Two unequal rooms joined by three doors

The hard box 0 < x < 12, 0 < y < 6 has a thin hard wall at x = 7, open for 0 < y < 1, 2 < y < 3 and 5 < y < 6. Bound the lowest levels of the continuum −∇².

Bounds, including those on the lowest level's shift, are rounded outwards (lower ones down, upper ones up). Gaps, percentages and the shift come from the printed numbers.

Without the wall, the first levels are 5π²/144 = 0.3427 and π²/18 = 0.5483. With the doors shut, the first is 85π²/1764 = 0.4755762. At energy E, the mode sin qy with q = mπ/6 has κ = √(q² − E), and with unit value at the wall and zero at both ends, its slope drops there by D = κ(coth 7κ + coth 5κ).

Weinstein's method lowers the levels by relaxing ψ = 0 on the wall to the single condition ∫gψ dy = 0. Take g = 5 on (1, 1.25), 4 on (1.25, 1.75), 10 on (1.75, 2), 12 on (3, 3.25), 4 on (3.25, 4.75) and 4 on (4.75, 5), so that G = ∫g sin qy dy = [5 cos(q) − cos(5q/4) + 6 cos(7q/4) − 10 cos(2q) + 12 cos(3q) − 8 cos(13q/4) − 4 cos(5q)]/q. At E = 0.47:

m | κ | D | G | G²/D ≤
1 | 0.44254i | −10.43 | 12.792 | −15.68
2 | 0.7916 | 1.584 | −0.558 | 0.20
3 | 1.4133 | 2.827 | 1.132 | 0.46
4 | 1.979 | 3.958 | 2.503 | 1.59
5 | 2.5266 | 5.053 | −2.947 | 1.72
6 | 3.066 | 6.132 | −3.945 | 2.54
7 | 3.6005 | 7.201 | −3.564 | 1.77
8 | 4.1323 | 8.265 | 3.581 | 1.56
9 | 4.6623 | 9.325 | 3.007 | 0.97
10 | 5.191 | 10.38 | −2.1373 | 0.45

The later terms add at most 3.19, for a total of at most −1.23. A negative total means that the constraint removes the one level below E, so λ₁ ≥ 0.47. From above, let ψ solve −∇²ψ = Eψ in each room. Across the doors it is piecewise linear, with 0 at the ends and 1 at 0.5, 6 at 2.5 and 1 at 5.5. Its transform is F = [4 sin(q/2) − 2 sin(q) − 12 sin(2q) + 24 sin(5q/2) − 12 sin(3q) − 2 sin(5q) + 4 sin(11q/2)]/q². At E = 0.473:

m | κ | D | F | F²D ≤
1 | 0.44592i | −22.47 | 3.1386 | −221.3
2 | 0.7897 | 1.580 | 1.466 | 3.4
3 | 1.412 | 2.824 | −1.343 | 5.1
4 | 1.9783 | 3.957 | −2.369 | 22.3
5 | 2.526 | 5.052 | 1.507 | 11.5
6 | 3.0654 | 6.131 | 2.432 | 36.3
7 | 3.600 | 7.200 | 1.306 | 12.3
8 | 4.132 | 8.264 | −1.777 | 26.1
9 | 4.662 | 9.324 | −0.870 | 7.1
10 | 5.191 | 10.38 | 0.817 | 7.0

The later terms add at most 56.0, for a total of at most −34.2. This has the sign of ∫|∇ψ|² − Eψ², so λ₁ ≤ 0.473. With several functions of each kind the sums become matrices, whose negative eigenvalues count the levels. The first row below starts afresh, with a constant g on each piece of wall and a single hat function in each door, and later rows subdivide these, most finely near the wall's tips.

functions g, ψ | λ₁ | λ₂ | λ₃ | λ₄ | λ₁'s gap/shift | time
2, 3 | 0.4682 to 0.4725 | 0.649 to 0.661 | 1.048 to 1.068 | 1.289 to 1.296 | 97% | 90 ms
10, 7 | 0.4705 to 0.4718 | 0.6558 to 0.6588 | 1.059 to 1.065 | 1.294 to 1.296 | 29% | 0.1 s
18, 17 | 0.47097 to 0.47127 | 0.6567 to 0.6576 | 1.061 to 1.063 | 1.294 to 1.295 | 6.7% | 0.2 s
38, 41 | 0.471102 to 0.471126 | 0.6571 to 0.6572 | 1.061 to 1.062 | 1.294 to 1.295 | 0.54% | 0.6 s

The shift of λ₁ from the shut room is 0.004450 to 0.004475, and the table divides by the first. That is 3.3% of what removing the wall would give, with 50% of it open.